The three lowest P° levels of three bosons on a centre of charge 18, by Lehmann's method

Three identical spinless bosons of unit mass and charge −1 move around a fixed charge Z = 18. In the continuum and in atomic units, H = Σᵢ(pᵢ²/2 − 18/rᵢ) + Σᵢ<ⱼ 1/rᵢⱼ. The sector P° has L = 1 and odd parity, with multiplets at E₁ ≤ E₂ ≤ …. Enclose E₁, E₂ and E₃.

Bounds and ranges are rounded outwards (lower ends down, upper ends up), with c and η rounded up. Gaps and the last table's ranges come from the printed numbers.

For a large nuclear charge Z, first-order perturbation theory gives:
order as Z → ∞ | configuration | energy | at Z = 18
1 | 1s²2p | −(9/8)Z² + 1.1447Z | −343.90
2 | 1s²3p | −(19/18)Z² + 0.8517Z | −326.67
3 | 1s²4p | −(33/32)Z² + 0.7517Z | −320.59
4 | 1s²5p | −(51/50)Z² + 0.7058Z | −317.78

Lehmann's method needs a proved count of the P° levels below some ρ. Bazley's inequality 1/r₁₂ ≥ P(P r₁₂ P)⁻¹P gives solvable Hamiltonians below H, where P projects on pairs from a set of hydrogenic and compact Slater-type orbitals. All omitted orbitals of each l are lowered to the first of them (marked ≥) and feel no repulsion, so the lowest state that uses one is infinitely degenerate, and caps every bound.
orbitals | states | cap (core + omitted orbitals) | E₁ ≥ | E₂ ≥ | E₃ ≥ | E₄ ≥
no repulsion | – | – | −364.5 | −342 | −334.125 | −330.48
1s, 2p–5p | 44 | S + ≥6p at −320.216 | −348.737 | −330.449 | −324.032 | −321.081
1s, 2p–5p + 2 compact | 90 | S + ≥6p at −318.209 | −346.375 | −328.335 | −321.994 | −319.067
1s, 2p–6p + 5 compact | 273 | S + ≥7p at −316.600 | −345.523 | −327.743 | −321.485 | −318.576
1s, 2p–6p + 25 compact | 3578 | S + ≥7p at −316.358 | −344.855 | −327.267 | −321.093 | −318.246
1s, 2p–9p + 25 compact | 4994 | S + ≥10p at −314.671 | −344.854 | −327.259 | −321.073 | −318.207

From above, 500 Gaussians exp(−Σ aᵢⱼ rᵢ·rⱼ) times one component of a vector u, with u linear in the rᵢ, projected on P°, give E₁ ≤ −344.647905, E₂ ≤ −327.06513 and E₃ ≤ −320.88183. E₁ and E₂ are at least 17 apart; E₂ and E₃ are at least 5.9 apart; E₃ and E₄ are at least 2.6 apart. So exactly three levels lie below ρ = −318.207.

If (H − x)(H − ρ)/(H + c) is negative on a j-dimensional trial space, with H + c > 0, at least j levels lie between x and ρ. For normalized Ritz vectors ψᵢ with values Uᵢ, the inverse is needed only on Rᵢ = (H − Uᵢ)ψᵢ, and only from above (Goerisch). Split H into kinetic and potential energy, T + V. In this sector H ≥ −344.854, so a dilation gives 0.78T + V ≥ −344.854/0.78. Hence H + c ≥ 0.22(T + 40) for c = 451 ≥ 0.22 × 40 + 344.854/0.78. Heat kernels then give a matrix η ≥ ⟨Rᵢ,(T + 40)⁻¹Rⱼ⟩. As (ρ + c)/0.22 ≤ 604, level i loses about 604ηᵢᵢ/(ρ − Uᵢ) while that is well below the spacings. Otherwise a higher vector's loss can drag down the levels beneath it. The proved bounds solve the whole 3×3 problem, in ball arithmetic.
20 Gaussians (1.9 s):
  U₁ = −344.219, ‖R₁‖² = 18200, η₁₁ = 0.398, proved E₁ ≥ −377.0
  U₂ = −326.694, ‖R₂‖² = 18100, η₂₂ = 0.398, proved E₂ ≥ −352.9
  U₃ = −320.544, ‖R₃‖² = 18100, η₃₃ = 0.385, proved E₃ ≥ −349.5
60 Gaussians (5.3 s):
  U₁ = −344.632, ‖R₁‖² = 4970, loss ≈ 604 × 0.0155/26.4 = 0.35, proved E₁ ≥ −344.988
  U₂ = −327.050, ‖R₂‖² = 3890, loss ≈ 604 × 0.0140/8.84 = 0.96, proved E₂ ≥ −328.039
  U₃ = −320.866, ‖R₃‖² = 3490, loss ≈ 604 × 0.0133/2.66 = 3.0, proved E₃ ≥ −323.76
200 Gaussians (29 s):
  U₁ = −344.64775, ‖R₁‖² = 1060, loss ≈ 604 × 1.89×10⁻⁴/26.4 = 0.0043, proved E₁ ≥ −344.65207
  U₂ = −327.0649, ‖R₂‖² = 1050, loss ≈ 604 × 1.81×10⁻⁴/8.86 = 0.012, proved E₂ ≥ −327.0774
  U₃ = −320.8816, ‖R₃‖² = 1060, loss ≈ 604 × 2.48×10⁻⁴/2.67 = 0.056, proved E₃ ≥ −320.9374
500 Gaussians (150 s):
  U₁ = −344.647905, ‖R₁‖² = 176, loss ≈ 604 × 2.35×10⁻⁵/26.4 = 5.4×10⁻⁴, proved E₁ ≥ −344.648442
  U₂ = −327.06513, ‖R₂‖² = 179, loss ≈ 604 × 2.55×10⁻⁵/8.86 = 0.0017, proved E₂ ≥ −327.06687
  U₃ = −320.88183, ‖R₃‖² = 215, loss ≈ 604 × 3.23×10⁻⁵/2.67 = 0.0073, proved E₃ ≥ −320.88912

Lower bounds with 500 Gaussians, and gaps relative to binding energies of about 31.7, 14.2 and 7.97:
method | E₁ | E₂ | E₃
comparison Hamiltonian | −344.854 (0.65%) | −327.259 (1.4%) | −321.073 (2.4%)
Lehmann without the weight 1/(H + c) | −401.3 (179%) | −351.8 (174%) | −346.7 (324%)
one vector, ρ = the next comparison level | −344.648662 (0.0024%) | −327.06765 (0.018%) | −320.88912 (0.091%)
one vector, ρ = the bound just proved for the level above | −344.648658 (0.0024%) | −327.06758 (0.017%) | −320.88912 (0.091%)
all three vectors together | −344.648442 (0.0017%) | −327.06687 (0.012%) | −320.88912 (0.091%)
For E₁, moving ρ from −327.259 to −318.207 by including the higher vectors narrows the gap by a factor of 1.4.

The P° continuum starts at the lowest S level of two bosons, which a separate calculation puts in [−312.90723, −312.90718]. The best enclosures follow, with each binding energy also written as 128/ν². The last two columns are the trial states', and uncertified.
i | Eᵢ | Eᵢ − E₁ | binding | ν | ⟨Σrᵢ⟩ | repulsion
1 | [−344.648442, −344.647905] | 0 | [31.74067, 31.74127] | [2.008134, 2.008154] | 0.485 | 19.11
2 | [−327.06687, −327.06513] | [17.5810, 17.5834] | [14.1579, 14.1597] | [3.00661, 3.00681] | 0.955 | 14.54
3 | [−320.88912, −320.88183] | [23.7587, 23.7667] | [7.9746, 7.9820] | [4.0045, 4.0064] | 1.61 | 12.96